A quantum dot of eleven unit cubes in two layers

Layer 1:
· · ·
A B C
D E F

Layer 2:
· G H
I J ·
K · ·

Layers are stacked along z, with x to the right and y up the page. Bound the lowest eigenvalue λ of the continuum −∇² in the union of A to K, with ψ = 0 on its surface. Which shared faces matter most to the lower bound?

Bounds are rounded outwards (lower ones down, upper ones up). Gaps and losses come from the printed bounds.

Enlarging the dot lowers λ, so the enclosing 3×3×2 box gives λ ≥ π²(1/9 + 1/9 + 1/4) ≥ 4.660. The ball of the same volume 11, with a radius just under 1.3797, lies lower too (Faber–Krahn), so λ ≥ π²/1.3797² ≥ 5.184. Along a wall-to-wall chord of length ℓ, the kinetic energy is at least π²/ℓ² per unit probability. Summed over the axis-parallel chords through a point, 1/ℓ² is 1/9 + 1/4 + 1/4 = 11/18 in A, B and D; 1/4 + 1/4 + 1/4 = 3/4 in I and J; 1/9 + 1/4 + 1 = 49/36 in C, E and F; 1/4 + 1/4 + 1 = 3/2 in G and K; 1/4 + 1 + 1 = 9/4 in H. So λ ≥ 11π²/18 ≥ 6.031.

A plane section, which costs at least its own lowest level (certified separately), can replace two of the chords. Each cube then pays for its section and for the chord normal to it.

normal | sections and their lower bounds | a cheapest cube | λ ≥
x | ADIK 4.93; BEGJ 8.58; CF 12.33; H 19.73 | A: 4.93 + π²/9 | 6.02
y | ABCIJ 4.69; DEFK 9.35; GH 12.33 | A: 4.69 + π²/4 | 7.15
z | ABCDEF 3.56; GHIJK 8.12 | A: 3.56 + π²/4 | 6.02

The inscribed 3×2×1 box ABCDEF gives λ ≤ 49π²/36 ≤ 13.44. A better trial state mixes the normalized ground states of four boxes, each extended by zero: u₁ on ABCDEF (3×2×1, level 13.44), u₂ on ABIJ (2×1×2, level 14.81), u₃ on ADIK (1×2×2, level 14.81) and u₄ on GJ (1×2×1, level 22.21). Where they overlap, (∫uᵢuⱼ, ∫∇uᵢ·∇uⱼ) is (0.291, 1.77) for u₁u₂; (0.214, 1.30) for u₁u₃; (0.360, 2.67) for u₂u₃; (0.216, 1.61) for u₂u₄. These are rounded to the safe side, and ψ = 10u₁ + 8u₂ + 7u₃ + u₄ has ∫ψ² ≥ 334.296 and ∫|∇ψ|² ≤ 3829.74, so λ ≤ 11.46.

Hersch's method gives each shared face its own number p, and adds p∫ψ² over that face to the energy on one side and −p∫ψ² on the other, which changes nothing in total. Each cube then separates into intervals with these Robin coefficients at their ends (∞ at walls), and λ is at least the lowest cube's level. The table gives each interval's two coefficients and its ground state, with rounded constants and coordinates measured within the cube, and adds up the exact levels, each rounded down.

cube | x ends: ground state | y | z | level ≥
A | (∞, 0.1): sin(1.63x) | (0.5, ∞): sin(1.84(1−y)) | (∞, 0.3): sin(1.74z) | 2.66 + 3.37 + 3.03 = 9.06
B | (−0.1, 2.2): sin(1.03(1−x) + 0.44) | (1.2, ∞): sin(2.09(1−y)) | (∞, 0.6): sin(1.88z) | 1.07 + 4.37 + 3.53 = 8.97
C | (−2.2, ∞): sinh(2.14(1−x)) | (0.8, ∞): sin(1.96(1−y)) | (∞, ∞): sin(πz) | −4.58 + 3.83 + 9.86 = 9.11
D | (∞, 0.7): sin(1.92x) | (∞, −0.5): sin(1.17y) | (∞, 0.9): sin(1.99z) | 3.68 + 1.35 + 3.97 = 9.00
E | (−0.7, 1.4): sinh(0.477(1−x) + 0.36) | (∞, −1.2): sinh(0.790y) | (∞, ∞): sin(πz) | −0.23 − 0.63 + 9.86 = 9.00
F | (−1.4, ∞): sinh(1.14(1−x)) | (∞, −0.8): sin(0.759y) | (∞, ∞): sin(πz) | −1.31 + 0.57 + 9.86 = 9.12
G | (∞, 3.2): sin(2.48x) | (−2.6, ∞): sinh(2.57(1−y)) | (∞, ∞): sin(πz) | 6.15 − 6.61 + 9.86 = 9.40
H | (−3.2, ∞): sinh(3.19(1−x)) | (∞, ∞): sin(πy) | (∞, ∞): sin(πz) | −10.18 + 9.86 + 9.86 = 9.54
I | (∞, 0.1): sin(1.63x) | (1.3, ∞): sin(2.12(1−y)) | (−0.3, ∞): sin(1.35(1−z)) | 2.66 + 4.49 + 1.82 = 8.97
J | (−0.1, ∞): sin(1.50(1−x)) | (∞, 2.6): sin(2.40y) | (−0.6, ∞): sin(1.05(1−z)) | 2.26 + 5.74 + 1.10 = 9.10
K | (∞, ∞): sin(πx) | (∞, −1.3): sinh(0.978y) | (−0.9, ∞): sin(0.542(1−z)) | 9.86 − 0.96 + 0.29 = 9.19

Hence λ ≥ 8.97, set by B and I, which beats the planes' 7.15. Subdividing tightens this. Each row below uses the optimal p on its grid for the lower bound, and Rayleigh–Ritz with piecewise triquadratic functions for the upper one. Graded parts grow as 1:3:5 from both ends.

parts per side | numbers p | functions | lower | upper | gap/upper | time
1 | 14 | 29 | 9.05 | 10.55 | 14% | 9 ms
2 equal | 188 | 435 | 9.49 | 10.31 | 8.0% | 40 ms
4 equal | 1808 | 4487 | 9.83 | 10.22 | 3.8% | 0.4 s
4 graded | 1808 | 4487 | 9.92 | 10.19 | 2.6% | 0.4 s
6 graded | 6444 | 16379 | 10.04 | 10.18 | 1.4% | 3.4 s

The undivided cubes give 9.051 with optimal p. Here one face at a time is held at p = 0, a plain Neumann cut, and the others are re-optimized.

face | size of its best p | λ ≥ | loss
G–J | 2.68 | 8.442 | 0.609
B–E | 1.19 | 8.627 | 0.424
B–C | 2.21 | 8.754 | 0.297
I–K | 1.27 | 8.784 | 0.267
B–J | 0.64 | 8.849 | 0.202
D–K | 0.99 | 8.903 | 0.148
A–D | 0.54 | 8.956 | 0.095
G–H | 3.28 | 8.959 | 0.092
D–E | 0.70 | 8.959 | 0.092
E–F | 1.45 | 9.001 | 0.050
A–I | 0.26 | 9.024 | 0.027
C–F | 0.77 | 9.041 | 0.010
I–J | 0.11 | 9.046 | 0.005
A–B | 0.09 | 9.047 | 0.004

The largest p, 3.28 at G–H, isn't the most needed: its two cubes hold 0.3% of the best trial state, and those of G–J hold 9.0%.